The one-dimensional soft-Coulomb model of Li₂³⁺

Three electrons on a continuous line repel by w(r) = 1/√(r² + 0.5625), in atomic units. Fixed nuclei of charges 3 and 3 at x = −3 and 3 attract each with v(x) = −3/√((x + 3)² + 0.5625) − 3/√((x − 3)² + 0.5625). E is the lowest doublet. Nuclear repulsion is not included.

Bounds, including those on v, orbital energies and Onsager's cost, are rounded outwards (lower ones down, upper ones up). Gaps and the percentage recovered come from the printed numbers.

Cutting the line at ±8 with Neumann conditions can only lower E, and v ≥ −0.866 outside. With one, two or three electrons out there, their repulsion dropped and the rest bounded as below, the energy is at least −6.858 − 0.866 = −7.724, −3.515 − 2 × 0.866 = −5.247 or −3 × 0.866 = −2.598. So a lower bound for |x| < 8 holds on the whole line, up to −7.724.

At the nuclei, v(3) = −3/√36.5625 − 4 = −4.496. Inside the cuts, orbitals 1 to 6 have energies of at least −3.515, −3.514, −2.203, −2.129, −1.669, −1.395. Dropping w gives E ≥ −2 × 3.515 − 3.514 = −10.544.

Onsager: w is positive definite, so the three electrons with countercharges 1.2 and 1.2 at −3 and 3 have energy ≥ 0, self-terms included. In place of their repulsion, v becomes −1.8/√((x + 3)² + 0.5625) − 1.8/√((x − 3)² + 0.5625), at a cost of ½(3 + 1.2² + 1.2²)w(0) + 1.44w(6) ≤ 4.159. The new levels inside the cuts give E ≥ −2 × 1.992 − 1.987 − 4.159 = −10.130, recovering 31% of w's effect (about 1.34).

A preliminary trial state gives E ≤ −9.2. Bazley's inequality w ≥ P[P(w + c)⁻¹P]⁻¹P − c holds for any projection P and shift c > 0. If P keeps the orbital products with energy under the cutoff −9.2 + 3c, all others stay at or above −9.2, and a finite matrix gives the bound. Projected singly, the pairs in the orbitals (1,1,2), even or odd under exchange, would trade means for harmonic means:
pair | number | ⟨w⟩ | 1/⟨1/(w + 0.2)⟩ − 0.2
(1,1) even | 1 | 0.597 | 0.360
(1,2) odd | 1.5 | 0.597 − 0.426 ≈ 0.171 | 0.170
(1,2) even | 0.5 | 0.597 + 0.426 ≈ 1.023 | 0.957
First order is about −10.544 + 0.597 + 1.5 × 0.171 + 0.5 × 1.023 ≈ −9.179. The cutoff −8.6 keeps 14 doublets and gives −9.242. The best trial state's main configurations in the first eight orbitals have these uncertified weights.
orbitals | energy | in that matrix's lowest state | in the best trial state
(1,1,2) | −2 × 3.515 − 3.514 = −10.544 | 0.9968 | 0.9874
(1,2,5) | −3.515 − 3.514 − 1.669 = −8.698 | 0.0024 | 0.0050
(1,3,4) | −3.515 − 2.203 − 2.129 = −7.847 | left out | 0.0013
(2,2,6) | −2 × 3.514 − 1.395 = −8.423 | left out | 0.0008
(1,1,6) | −2 × 3.515 − 1.395 = −8.425 | left out | 0.0008
(2,4,4) | −3.514 − 2 × 2.129 = −7.772 | left out | 0.0007
all others | – | 0.0008 | 0.0040

Rayleigh–Ritz with walls at ±8 gives upper bounds, and gaps are relative to w's effect, 1.34.
c | cutoff | Neumann states | lower | upper | gap | time
0.2 | −8.6 | 14 | −9.242 | −9.185 | 4.3% | 30 ms
0.5 | −7.7 | 38 | −9.216 | −9.196 | 1.5% | 40 ms
1 | −6.2 | 112 | −9.2080 | −9.2009 | 0.53% | 60 ms
1.5 | −4.7 | 271 | −9.2051 | −9.2021 | 0.22% | 0.12 s
3 | −0.2 | 1232 | −9.20327 | −9.20284 | 0.032% | 1.6 s
With fewer states, Neumann cuts at ±4 give −9.732 inside but only −10.053 outside, and walls there give −8.553. Neumann cuts at ±6 give −9.206 inside and −8.161 outside, and walls there give −9.201. Altogether −9.20327 ≤ E ≤ −9.20284.

Moving the two nuclei gives:
distance | nuclear repulsion | that plus E
5 | 9w(5) = 1.7801 | [−7.6640, −7.6625]
5.5 | 9w(5.5) = 1.6214 | [−7.6910, −7.6895]
6 | 9w(6) = 1.488417 | [−7.71486, −7.71442]
6.5 | 9w(6.5) = 1.3755 | [−7.7375, −7.7360]
7.5 | 9w(7.5) = 1.1940 | [−7.7753, −7.7723]
The total falls at each step outwards.